Moment hierarchy for a Kitaev–Heisenberg-type model on a three-coordinated hexagonal net, K = (−1, −1), J = 0.2

Spins 1/2 with Pauli matrices σ = (X, Y, Z) sit on an infinite three-coordinated hexagonal net. Its 3D cell has twelve sites (A1 to A12), and A5(−1,−1,0) is A5 shifted by (−1,−1,0) cells. Each cell's 18 bonds form two symmetry classes:
class 1, K₁ = −1: x-bonds A1–A5(−1,−1,0), A2–A6(0,−1,0), A3–A4, A7–A12, A8–A10, A9–A11 (making dimers)
class 2, K₂ = −1: y-bonds A1–A2, A3–A7, A4–A5, A6–A10, A8–A9, A11–A12(−1,0,1); z-bonds A1–A3, A2–A8, A4–A12(0,1,0), A5–A6, A7–A9(0,0,−1), A10–A11(1,1,0) (making chains)
H = Σ K σᵞᵢσᵞⱼ + J Σ σᵢ·σⱼ counts each bond once, with J = 0.2. Here γ is the bond's own axis. Bound the ground-state energy per site, e.

Bounds and proved ranges are rounded outwards (lower ends down, upper ends up). Gaps and percentages come from the printed numbers.

Let k₁, k₂ be the means of ⟨σᵞσᵞ⟩ over each class and c₁, c₂ those of ⟨σ·σ⟩ over each class. Then e = −0.5 k₁ − k₂ + 0.1 c₁ + 0.2 c₂. A symmetry that permutes the bonds' axes permutes X, Y and Z with them, by a rotation that includes time reversal if the permutation is odd. One bond is diagonal in Bell states, with levels 0.4, 1.2, −0.8, −0.8. Term by term, e ≥ −(3/2) × 0.8 = −1.2000.

Any state bounds e from above. These repeat a unit along the given cell vectors, perhaps with commuting or disjoint gates on top, so that interval arithmetic can evaluate them on the infinite lattice.
optimized unit | repeated by | e ≤
twelve unentangled spins | (1,0,0) (0,1,0) (0,0,1) | −0.6 + 10⁻⁶
twelve spins with 18 commuting gates exp(−iθSᶻSᶻ), one a bond, in local axes | (1,0,0) (0,1,0) (0,0,1) | −0.6853
one 15-site and one 9-site cluster | (1,0,0) (0,1,0) (0,0,2) | −0.6669
one 16-site and one 8-site cluster joined by four 4-site, two 3-site and one 2-site gate | (1,1,−1) (1,0,0) (0,1,1) | −0.6894

The matrix ⟨P†Q⟩ over any list of operators is positive semidefinite in every state. A ground state averaged over symmetries keeps its energy, so entries can be equated under translations and 24 point operations, and many vanish or coincide by spin symmetries and time reversal. Optimizing over the remaining entries, or moments, is a semidefinite program, whose dual certificate is verified in interval arithmetic. The list is centred on A1, with 1 included, and reach is the sum of an operator's sites' distances from the centre, in bonds. For example, with A1, A5(−1,−1,0), A2, A3 as sites 0 to 3, the matrix's real part includes
P \ Q | X₀ | X₁ | X₂ | iZ₀Y₂ | iZ₀Y₃
X₀ | 1 | k₁ | ⟨X₀X₂⟩ | k₂ | ⟨Y₀Y₃⟩
X₁ | k₁ | 1 | ⟨X₁X₂⟩ | 0 | 0
X₂ | ⟨X₀X₂⟩ | ⟨X₁X₂⟩ | 1 | −⟨Y₀Y₃⟩ | 0
iZ₀Y₂ | k₂ | 0 | −⟨Y₀Y₃⟩ | 1 | ⟨Y₂Y₃⟩
iZ₀Y₃ | ⟨Y₀Y₃⟩ | 0 | 0 | ⟨Y₂Y₃⟩ | 1

rung | operators added (how many) | moments | e ≥ | relative gap to −0.6894 | uncertified k₁, k₂, c₁, c₂ | seconds
1 | X, Y, Z to reach 1 (12); H's own bond strings to reach 1 (9) | 10 | −0.7986 | 16% | 0.58, 0.58, 0.21, 0.21 | <0.1
2 | X, Y, Z to reach 3 (66); H's own bond strings to reach 5 (63) | 481 | −0.7986 | 16% | 0.58, 0.58, 0.21, 0.21 | 0.1
3 | other Pauli strings on bonds to reach 3 (54) | 601 | −0.7439 | 7.9% | 0.59, 0.51, 0.31, 0.16 | 0.2
4 | products of spins two steps apart to reach 2 (81) | 1260 | −0.7282 | 5.6% | 0.63, 0.49, 0.44, 0.17 | 0.9
5 | three-spin products to reach 2 (81) | 1386 | −0.7203 | 4.5% | 0.60, 0.48, 0.35, 0.14 | 1
6 | other Pauli strings on bonds to reach 5 (126); three-spin products to reach 5 (324) | 4280 | −0.7110 | 3.1% | 0.59, 0.47, 0.35, 0.10 | 17
Three-spin products live on connected triples.

Starting from rung 5's −0.7203, each group of operators is either dropped or extended by one shell, and the extensions' gains were used to choose rung 6:
operators | e ≥ if dropped | next reach (how many) | moments | e ≥ if extended
X, Y, Z | −0.7245 | 4 (126) | 2144 | −0.7188
H's own bond strings | −0.7276 | 7 (135) | 2455 | −0.7170
other Pauli strings on bonds | −0.7242 | 5 (126) | 2109 | −0.7165
products of spins two steps apart | −0.7273 | not run | – | –
three-spin products | −0.7282 | 3 (243) | 1848 | −0.7141
Dropping three-spin products costs most, 0.0079 or 26% of that rung's gap. Of the extensions that were run, that of three-spin products gains most, 0.0062 or 20% of that rung's gap. Adding other Pauli strings on bonds gained 0.0547 at first, but only 0.0039 of that is lost by dropping them now.

Rung 6 raises the −1.2000 found by hand to −0.7110, with a separate certificate that isn't printed. So −0.7110 ≤ e ≤ −0.6894, which is 0.0894 to 0.1110 below the unentangled state's −0.6. Diagonalizing 12 sites with periods (1,0,0) (0,1,0) (0,0,1) gives an uncertified −0.7053. Minimizing and maximizing a mean under rung 5 and e ≤ −0.6894 bounds it too.
symmetry-averaged mean | rung 6, uncertified | best trial state | proved range
k₁ | 0.594 | 0.827 | 0.180 to 0.918
k₂ | 0.469 | 0.292 | 0.215 to 0.649
c₁ | 0.347 | 0.808 | not run
c₂ | 0.102 | −0.324 | −0.523 to 0.567

At other values of J, rung 5 and a state with commuting gates, its repeating unit and angles chosen afresh for each row, give these bounds, beside the rung's uncertified means:
J | e ≥ | e ≤ | relative gap | k₁ | k₂ | c₁ | c₂
−0.4 | −1.2898 | −1.2243 | 5.3% | 0.52 | 0.51 | 0.87 | 0.87
−0.2 | −1.0393 | −0.9661 | 7.6% | 0.54 | 0.53 | 0.79 | 0.79
0 | −0.8315 | −0.7204 | 15% | 0.55 | 0.55 | 0.55 | 0.55
0.4 | −0.7128 | −0.7099 | 0.41% | 0.93 | 0.15 | 0.87 | −0.68
0.6 | −0.8158 | −0.8099 | 0.73% | 0.84 | −0.12 | 0.70 | −1.22
1 | −1.5778 | −1.3915 | 13% | −0.47 | −0.47 | −1.52 | −1.52